Rydberg blockade on a cage of 14 corner-sharing triangles, at detuning Δ = 1.5

Among 21 atoms, the blockaded pairs are the path 1–2–…–21, 1–3, 1–13, 1–14, 2–6, 2–10, 3–5, 4–8, 4–20, 5–7, 6–10, 7–9, 8–20, 9–11, 11–18, 12–16, 12–18, 13–16, 14–21, 15–17, 15–21, 17–19, 19–21. No such pair may be doubly excited. In units of half the Rabi frequency, H = −Σ σˣᵢ − Δk on the allowed configurations, where k counts excited atoms and Δ = 1.5. Bound the lowest energy E₀.

Bounds, including those on Hψ/ψ, ⟨k⟩ and the cliques' levels, are rounded outwards (lower ones down, upper ones up). Widths come from the printed bounds.

Keeping the blockade only inside the cliques {1,13,14}, {2,6,10}, {3,4,5}, {7,8,9}, {11,12,18}, {15,16,17}, {19,20,21} enlarges the space, which can only lower the energy. Each clique is then a superatom whose drive grows as √size, with lowest level −(1.5 + √(2.25 + 4×3))/2 > −2.638, so E₀ ≥ −7×2.638 = −18.466.

Off-diagonal elements are ≤ 0, so E₀ ≥ min Hψ/ψ for any ψ > 0 (Barta). The N(k) configurations with k excitations leave at most F(k) atoms free to be excited. Take ψ = 0.88ᵏ. Then Hψ/ψ (last column) is lowest for an excited set that leaves the most free:
k | N | such a set | its free atoms | F | −k/0.88 − 1.5k − 0.88F ≥
0 | 1 | {} | {1…21} | 21 | −18.48
1 | 21 | {1} | {4…12,15…21} | 16 | −16.72
2 | 168 | {2,5} | {8,9,11…21} | 13 | −16.72
3 | 644 | {2,4,7} | {11…19,21} | 10 | −16.71
4 | 1224 | {1,4,6,9} | {12,15…19,21} | 7 | −16.71
5 | 1080 | {1,4,6,9,12} | {15,17,19,21} | 4 | −16.71
6 | 367 | {1,4,6,9,12,15} | {19} | 1 | −16.7
7 | 27 | {1,4,6,9,12,15,19} | {} | 0 | −18.46
So this ψ gives E₀ ≥ −18.48. From above, ψ = 0.95ᵏ weights the rows by N×0.9025ᵏ ≈ 1, 19.0, 137, 473, 812, 647, 198, 13.2. The unrounded weights give ⟨k⟩ ≥ 4.119, so E₀ ≤ −(1.5 + 2/0.95)⟨k⟩ ≤ −14.85.

Now let ψ be any function of k. Barta gives E₀ ≥ −16.75 if every ratio r(k) = ψ(k+1)/ψ(k) has F(k)r(k) ≤ 16.75 − 1.5k − k/r(k−1). Rounding each down:
  r(0) = 16.75/21 → 0.797
  r(1) = (16.75 − 1.5 − 1/0.797)/16 → 0.874
  r(2) = (16.75 − 3 − 2/0.874)/13 → 0.881
  r(3) = (16.75 − 4.5 − 3/0.881)/10 → 0.884
  r(4) = (16.75 − 6 − 4/0.884)/7 → 0.889
  r(5) = (16.75 − 7.5 − 5/0.889)/4 → 0.906
  r(6) = (16.75 − 9 − 6/0.906)/1 → 1.127
and finally 16.75 − 10.5 − 7/1.127 ≈ 0.039 ≥ 0. This is a tridiagonal eigenproblem with squared off-diagonals (k+1)F(k) = 21, 32, 39, 40, 35, 24, 7. Rayleigh's upper bound replaces F(k) by its mean (k+1)N(k+1)/N(k), giving 21, 2²×168/21 ≈ 32.0, 3²×644/168 ≈ 34.5, 4²×1224/644 ≈ 30.4, 5²×1080/1224 ≈ 22.1, 6²×367/1080 ≈ 12.2, 7²×27/367 ≈ 3.60.

Barta's and Rayleigh's bounds, each optimized separately, with parameters counted after symmetry and widths relative to the 4.625 that driving provably gains below −10.5:
  ψ(k), from the two tridiagonal eigenvalues (7 parameters): [−16.7465, −14.9244], 39%
  a factor per excited atom (3 parameters): [−18.4623, −14.8546], 78%
  × a function of k (9 parameters): [−16.6752, −14.9256], 38%
  × a factor per free atom (12 parameters, 0.1 s): [−15.4932, −15.0801], 8.9%
  × second-neighbour pair factors (16 parameters, 0.1 s): [−15.4874, −15.0951], 8.5%
  eigenvector (all 3532 configurations): [−15.1251, −15.1250]

Eigenvectors also give E₀ ≥ −14.0739 at Δ = 1.25 and −16.274 at 1.75. By concavity in Δ, the ground state's ⟨k⟩ lies between 4(15.125 − 14.0739) = 4.2044 and 4(16.274 − 15.125) = 4.596.